Testing a local energy checked on a grid for a sextic single well

(a) A particle on the line has H = −d²/dx² + V with V = x⁶/2 + 4x⁴ + x²/4 + x/2 (ħ²/2m = 1). E₀ is its lowest energy. Let C be the least value of Hξ/ξ at x = −1, 0 and 1, where ξ > 0 has −ξ′/ξ = 2x. Prove or refute the claim E₀ ≥ C.
(b) As in (a), with V = x⁶/2 + 4x⁴ + x² + x/2 and −ξ′/ξ = x³/2 + 2x.
(c) As in (a), with V = x⁶/2 + 4x⁴ + 2x² + x/2 and −ξ′/ξ = 5x/2 − x³/2.

Bounds are rounded outwards (lower ones down, upper ones up). Gaps and percentages come from the rounded numbers as printed.

(a) The local energy is x⁶/2 + 4x⁴ + x²/4 + x/2 + 2 − 4x² = x⁶/2 + 4x⁴ − 15x²/4 + x/2 + 2, with the values
  x = −1: 1/2 + 4 − 15/4 − 1/2 + 2 = 9/4
  x = 0: 2
  x = 1: 1/2 + 4 − 15/4 + 1/2 + 2 = 13/4
so C = 2. But at x = −1/2 it is 1/128 + 1/4 − 15/16 − 1/4 + 2 = 137/128, which is lower, so Barta's inequality with ξ does not give C.

Take ψ = φ = e^(−5x²/4), so that ψ′/φ = −5x/2. Averaging over the normalized φ², x is Gaussian with mean 0 and variance 1/5, so ⟨x⟩ = 0, ⟨x²⟩ = 1/5, ⟨x⁴⟩ = 3/25 and ⟨x⁶⟩ = 3/25. Then
  kinetic = ⟨25x²/4⟩ = 5/4
  potential = ⟨x⁶/2 + 4x⁴ + x²/4 + x/2⟩ = 3/50 + 12/25 + 1/20 = 59/100
and E₀ ≤ 5/4 + 59/100 = 46/25 = 1.84. That is less than C, so the claim is false.

A valid lower bound. For real W(x), integrating ‖ψ′ + Wψ‖² by parts gives H = A†A + U, with A = d/dx + W and U = V + W′ − W². As A†A ≥ 0, E₀ ≥ inf U, and a number lies under U if the difference can be written with no negative term. With W = kx³ + bx + a, U = (1/2 − k²)x⁶ + (4 − 2bk)x⁴ − 2akx³ + (−b² + 3k + 1/4)x² + (1/2 − 2ab)x + b − a², and inf U is largest near a = 0.127, b = 1.78 and k = 0.707. For W = 7x³/10 + 26x/15 + 2/15,
  W′ = 21x²/10 + 26/15 and W² = 49x⁶/100 + 182x⁴/75 + 14x³/75 + 676x²/225 + 104x/225 + 4/225
  U = x⁶/100 + 118x⁴/75 − 14x³/75 − 589x²/900 + 17x/450 + 386/225
  U − 629/384 = (x − 1/2)²[(x + 1/2)²(x²/100 + 347/600) + (x + 61/150)² + 1/5625] + 51x²/1600 ≥ 0
so E₀ ≥ 629/384 > 1.638.

So 1.638 ≤ E₀ ≤ 1.840, a gap of 11% of the zero-point energy (1.88). Numerically (uncertified) E₀ ≈ 1.7865. On the same scale the lower bound misses it by 7.9%, and the upper by 2.8%. C = 2 lies above the numerical E₀ by 11% of that scale.

(b) The local energy is x⁶/2 + 4x⁴ + x² + x/2 + (3x²/2 + 2) − (x⁶/4 + 2x⁴ + 4x²) = x⁶/4 + 2x⁴ − 3x²/2 + x/2 + 2, with the values
  x = −1: 1/4 + 2 − 3/2 − 1/2 + 2 = 9/4
  x = 0: 2
  x = 1: 1/4 + 2 − 3/2 + 1/2 + 2 = 13/4
so C = 2. But at x = −1/2 it is 1/256 + 1/8 − 3/8 − 1/4 + 2 = 385/256, which is lower, so Barta's inequality with ξ does not give C.

Take ψ = φ = e^(−13x²/10), so that ψ′/φ = −13x/5. Averaging over the normalized φ², x is Gaussian with mean 0 and variance 5/26, so ⟨x⟩ = 0, ⟨x²⟩ = 5/26, ⟨x⁴⟩ = 75/676 and ⟨x⁶⟩ = 1875/17576. Then
  kinetic = ⟨169x²/25⟩ = 13/10
  potential = ⟨x⁶/2 + 4x⁴ + x² + x/2⟩ = 1875/35152 + 75/169 + 5/26 = 24235/35152
and E₀ ≤ 13/10 + 24235/35152 < 1.990. That is less than C, so the claim is false.

A valid lower bound. With W = kx³ + bx + a, U = (1/2 − k²)x⁶ + (4 − 2bk)x⁴ − 2akx³ + (−b² + 3k + 1)x² + (1/2 − 2ab)x + b − a², and inf U is largest near a = 0.119, b = 1.93 and k = 0.707. For W = 7x³/10 + 19x/10 + 1/8,
  W′ = 21x²/10 + 19/10 and W² = 49x⁶/100 + 133x⁴/50 + 7x³/40 + 361x²/100 + 19x/40 + 1/64
  U = x⁶/100 + 67x⁴/50 − 7x³/40 − 51x²/100 + x/40 + 603/320
  U − 727/400 = (x − 1/2)²[(1/100)x²(x + 1/2)² + (269/200)(x + 117/269)² + 281/21520] + 89x²/1600 ≥ 0
so E₀ ≥ 727/400 > 1.817.

So 1.817 ≤ E₀ ≤ 1.990, a gap of 8.7% of the zero-point energy (2.00). Numerically (uncertified) E₀ ≈ 1.9442. On the same scale the lower bound misses it by 6.4%, and the upper by 2.3%. C = 2 lies above the numerical E₀ by 2.8% of that scale.

(c) The local energy is x⁶/2 + 4x⁴ + 2x² + x/2 + (5/2 − 3x²/2) − (x⁶/4 − 5x⁴/2 + 25x²/4) = x⁶/4 + 13x⁴/2 − 23x²/4 + x/2 + 5/2, with the values
  x = −1: 1/4 + 13/2 − 23/4 − 1/2 + 5/2 = 3
  x = 0: 5/2
  x = 1: 1/4 + 13/2 − 23/4 + 1/2 + 5/2 = 4
so C = 5/2 = 2.5. But at x = −1/2 it is 1/256 + 13/32 − 23/16 − 1/4 + 5/2 = 313/256, which is lower, so Barta's inequality with ξ does not give C.

Take ψ = φ = e^(−5x²/4), so that ψ′/φ = −5x/2. Averaging over the normalized φ², x is Gaussian with mean 0 and variance 1/5, so ⟨x⟩ = 0, ⟨x²⟩ = 1/5, ⟨x⁴⟩ = 3/25 and ⟨x⁶⟩ = 3/25. Then
  kinetic = ⟨25x²/4⟩ = 5/4
  potential = ⟨x⁶/2 + 4x⁴ + 2x² + x/2⟩ = 3/50 + 12/25 + 2/5 = 47/50
and E₀ ≤ 5/4 + 47/50 = 219/100 = 2.19. That is less than C, so the claim is false.

A valid lower bound. With W = kx³ + bx + a, U = (1/2 − k²)x⁶ + (4 − 2bk)x⁴ − 2akx³ + (−b² + 3k + 2)x² + (1/2 − 2ab)x + b − a², and inf U is largest near a = 0.109, b = 2.13 and k = 0.707. For W = 7x³/10 + 17x/8 + 9/80,
  W′ = 21x²/10 + 17/8 and W² = 49x⁶/100 + 119x⁴/40 + 63x³/400 + 289x²/64 + 153x/320 + 81/6400
  U = x⁶/100 + 41x⁴/40 − 63x³/400 − 133x²/320 + 7x/320 + 13519/6400
  U − 2641/1280 = (x − 1/2)²[(1/100)x²(x + 1/2)² + (103/100)(x + 349/824)² + 7567/659200] + x²/400 ≥ 0
so E₀ ≥ 2641/1280 > 2.063.

So 2.063 ≤ E₀ ≤ 2.190, a gap of 5.9% of the zero-point energy (2.17). Numerically (uncertified) E₀ ≈ 2.1433. On the same scale the lower bound misses it by 3.7%, and the upper by 2.2%. C = 2.5 lies above the numerical E₀ by 16% of that scale.